Casimir bounds for spins 1 on a centred truncated tetrahedron

All 13 sites have spin s = 1. H = Σ J Sᵢ·Sⱼ over 30 bonds:
J = 2 on 1–13, 2–13, 3–13, 4–13, 5–13, 6–13, 7–13, 8–13, 9–13, 10–13, 11–13, 12–13
J = 1 on the path 1–2–…–12, 1–11, 1–12, 2–4, 3–9, 5–7, 6–12, 8–10
Bound E₀, the lowest of its 1,594,323 energies, by splitting H into solvable pieces.

Bounds are rounded outwards (lower ones down, upper ones up). Gaps, the slack and its shares come from the printed numbers.

If H is a sum of pieces, E₀ is at least the sum of their lowest eigenvalues. S(A) sums the spins on the sites A, so S(A)² = Σ s(s+1) + 2Σ Sᵢ·Sⱼ. Two such spins of sizes a and b, coupled to c (written a ⊗ b → c), have S(A)·S(B) = [c(c+1) − a(a+1) − b(b+1)]/2. Images are under the 24 symmetries generated by (1 2)(3 11)(4 12)(5 6)(9 10), (3 4)(5 9)(6 10)(7 8)(11 12) and (1 9 5)(2 3 4)(6 11 8)(7 12 10).

Minimizing each bond, E₀ ≥ −18×1×(1 + 1) − 12×2×1×(1 + 1) = −84. That would need S₁₃·S(1…12) = −12×2 = −24, below its minimum −13.

A star is a site with some of its neighbours. A linear program shares the couplings among stars:
  1.5 S₁₃·S(1…12) ≥ −1.5×1×(12 + 1) = −19.5
  0.5 S₁·S(2,11,12,13) ≥ −0.5×1×(4 + 1) = −2.5 [12 images]
Pairs in several pieces get their full J: 2×0.5 = 1 on 1–2, 1–11; 1.5 + 0.5 = 2 on 1–13 (and pairs equivalent by symmetry). So E₀ ≥ −19.5 − 12×2.5 = −49.5. No weights do better: ⟨Sᵢ·Sⱼ⟩ = −1 on 1–2; −35/24 on 1–11; −13/12 on 1–13 (and images) obeys all such inequalities at this energy. But it makes S(1,11,12,13)² = 8 + 2×(−3×35/24 − 3×13/12) = −7.25, below its minimum 0.

Adding triangles and tetrahedra:
  0.5 S(1,11,12,13)² ≥ 0; likewise S(2,3,4,13)², S(5,6,7,13)² and S(8,9,10,13)²
  0.5 S(1,2,13)² ≥ 0; likewise S(3,9,13)², S(4,5,13)², S(6,12,13)², S(7,8,13)² and S(10,11,13)²
Pairs in several pieces get their full J: 2×1 = 2 on 1–13 (and pairs equivalent by symmetry). Subtract the squares' s(s+1) terms, 17×2 = 34. So E₀ ≥ −34. Bicliques such as S(1,13)·S(2,11,12) gain nothing.

S(A)², S(B)² and S(A)·S(B) commute, so mixed pieces are solvable too, bonded or not:
  1.44 S₁₃·S(1…12) + 0.145 S(1…12)² is least at 1 ⊗ 4 → 3: 1.44×(−5) + 0.145×20 = −4.3
  −0.1 S₁·S(3,4,5,6,13) + 0.025 S(3,4,5,6,13)² is least at 1 ⊗ 2 → 3: −0.1×2 + 0.025×6 = −0.05 [24 images]
  −0.12 S₁·S(6,7,8,10,13) + 0.03 S(6,7,8,10,13)² is least at 1 ⊗ 2 → 3: −0.12×2 + 0.03×6 = −0.06 [12 images]
  −0.03 S(1,2)·S(3,8,9,10) + 0.01 S(1,2)² + 0.01 S(3,8,9,10)² is least at 2 ⊗ 3 → 5: −0.03×6 + 0.01×6 + 0.01×12 = 0 [24 images]
  −0.02 S(1,11,12)·S(2,3,4) + 0.01 S(1,11,12)² + 0.01 S(2,3,4)² is least at 0 ⊗ 0 → 0: −0.02×0 + 0.01×0 + 0.01×0 = 0 [6 images]
  0.12 S₁·S(2,11,12,13) + 0.02 S(2,11,12,13)² is least at 1 ⊗ 3 → 2: 0.12×(−4) + 0.02×12 = −0.24 [12 images]
  0.01 S₁·S₂ ≥ −0.01×1×(1 + 1) = −0.02; likewise S₃·S₉, S₄·S₅, S₆·S₁₂, S₇·S₈ and S₁₀·S₁₁
  −0.01 S₁·S₅ ≥ −0.01×1×1 = −0.01 [12 images]
  −0.01 S₁·S₇ ≥ −0.01×1×1 = −0.01 [12 images]
  −0.01 S₁·S₁₁ ≥ −0.01×1×1 = −0.01 [12 images]
Pairs in several pieces get their full J: 0.29 + 2×0.12 + 2×0.06 + 4×0.05 + 8×0.02 + 0.01 − 0.02 = 1 on 1–2; 0.29 + 0.06 + 2×0.05 + 0.04 + 2×0.02 − 0.02 − 3×0.03 − 3×0.1 − 0.12 = 0 on 1–3; 0.29 + 0.06 − 0.01 − 0.02 − 4×0.03 − 2×0.1 = 0 on 1–5; 0.29 + 2×0.05 − 0.01 − 0.02 − 4×0.03 − 2×0.12 = 0 on 1–7; 0.29 + 2×0.12 + 2×0.06 + 4×0.05 + 0.04 + 9×0.02 − 0.01 − 2×0.03 = 1 on 1–11; 1.44 + 0.12 + 4×0.06 + 8×0.05 + 3×0.04 − 2×0.1 − 0.12 = 2 on 1–13 (and pairs equivalent by symmetry). Subtract the squares' s(s+1) terms, 9.3×2 = 18.6. So E₀ ≥ −4.3 − 24×0.05 − 12×0.06 − 12×0.24 − 6×0.02 − 12×0.01 − 12×0.01 − 12×0.01 − 18.6 = −28.18.

Any state's mean energy bounds E₀ from above. A collinear state with 2, 3, 5, 6, 8, 9, 11, 12 down frustrates 1–13, 2–3, 3–9, 4–13, 5–6, 6–12, 7–13, 8–9, 10–13, 11–12 and gives −8×2 − 12×1 + 6×1 + 4×2 = −14. In a coupled state Sᵢ acts as gᵢS(A) (projection theorem), with g = 1 at first. Joining A to B adds the energy K times the product S(A)·S(B), where K = Σ J gᵢgⱼ over the bonds between them:
  Align S(1,10) to 2: g = 1/2.
  Align S(2,5) to 2: g = 1/2.
  Align S(3,8) to 2: g = 1/2.
  Align S(7,12) to 2: g = 1/2.
  S(2,5) with S₄, 2 ⊗ 1 → 1: product (2 − 6 − 2)/2 = −3, K = 2×1×(1/2) = 1, energy −3; g scales by (6 − 3)/2 = 3/2 and −1/2.
  S(2,4,5) with S(7,12), 1 ⊗ 2 → 3: product (12 − 2 − 6)/2 = 2, K = 1×(1/2)×(3/4) = 0.375, energy 0.75; g scales by (2 + 2)/12 = 1/3 and 2/3.
  S(1,10) with S₁₁, 2 ⊗ 1 → 1: product (2 − 6 − 2)/2 = −3, K = 2×1×(1/2) = 1, energy −3; g scales by (6 − 3)/2 = 3/2 and −1/2.
  S(1,10,11) with S(3,8), 1 ⊗ 2 → 3: product (12 − 2 − 6)/2 = 2, K = 1×(1/2)×(3/4) = 0.375, energy 0.75; g scales by (2 + 2)/12 = 1/3 and 2/3.
  S(2,4,5,7,12) with S₆, 3 ⊗ 1 → 2: product (6 − 12 − 2)/2 = −4, K = 1×(1/4) + 2×1×(1/3) = 11/12, energy −11/3; g scales by (12 − 4)/6 = 4/3 and −1/3.
  S(1,3,8,10,11) with S₉, 3 ⊗ 1 → 2: product (6 − 12 − 2)/2 = −4, K = 2×1×(1/3) + 1×(1/4) = 11/12, energy −11/3; g scales by (12 − 4)/6 = 4/3 and −1/3.
  S(1,3,8,9,10,11) with S(2,4,5,6,7,12), 2 ⊗ 2 → 4: product (20 − 6 − 6)/2 = 4, K = 1×(1/3)×(1/3) + 2×1×(1/3)×(4/9) + 2×1×(−2/9)×(4/9) + 1×(4/9)×(4/9) = 11/27, energy 44/27; g scales by 1/2 and 1/2.
  S(1…12) with S₁₃, 4 ⊗ 1 → 3: product (12 − 20 − 2)/2 = −5, K = 4×2×(1/6) + 4×2×(2/9) + 2×2×(−1/9) + 2×2×(−1/6) = 2, energy −10.
So E₀ ≤ −2×3 + 2×0.75 − 2×11/3 + 44/27 − 10 = −1091/54, with S = 3.

method | certified E₀ | relative gap to −22.051
30 bonds | ≥ −84.000 | 281%
+ 4215 stars | ≥ −49.500 | 124%
+ 26 triangles and tetrahedra | ≥ −34.000 | 54%
+ 48 bicliques | ≥ −34.000 | 54%
121 pieces as above | ≥ −28.180 | 28%
best mixed pieces found on pairs, ≤ 6 connected sites, stars or bicliques (0.2 s) | ≥ −27.521 | 25%
SDP, ⟨O†O⟩ ≥ 0 for O linear in the spins (6 moments, <0.1 s) | ≥ −33.601 | 52%
SDP, O quadratic (160 moments, 0.3 s) | ≥ −23.442 | 6.3%
collinear | ≤ −14.000 | 37%
coupled | ≤ −20.203 | 8.4%
matrix-product state (80 multiplets kept, S = 2, 7 s) | ≤ −22.051 | 0

Uncertified ⟨Sᵢ·Sⱼ⟩, averaged over images, in the matrix-product state (coupled state in brackets): −1.189 (−0.739) on 1–2, −0.577 (−0.481) on 1–11, −0.333 (−0.417) on 1–13. The last split's slack, −22.051 + 28.18 = 6.129, divides among its pieces by how far their means in that state (from unrounded correlations) exceed their minima:
piece | mean | minimum | share with images
−0.1 S₁·S(3,4,5,6,13) + 0.025 S(3,4,5,6,13)² | 0.039 | −0.05 | 35%
−0.12 S₁·S(6,7,8,10,13) + 0.03 S(6,7,8,10,13)² | 0.04 | −0.06 | 20%
−0.03 S(1,2)·S(3,8,9,10) + 0.01 S(1,2)² + 0.01 S(3,8,9,10)² | 0.046 | 0 | 18%
0.12 S₁·S(2,11,12,13) + 0.02 S(2,11,12,13)² | −0.189 | −0.24 | 10%
−0.02 S(1,11,12)·S(2,3,4) + 0.01 S(1,11,12)² + 0.01 S(2,3,4)² | 0.048 | 0 | 5%
1.44 S₁₃·S(1…12) + 0.145 S(1…12)² | −4.02 | −4.3 | 5%
−0.01 S₁·S₁₁ | 0.006 | −0.01 | 3%
−0.01 S₁·S₅ | 0.003 | −0.01 | 3%
−0.01 S₁·S₇ | −0.0004 | −0.01 | 2%
0.01 S₁·S₂ | −0.012 | −0.02 | 1%
Rounding makes the shares total 102%.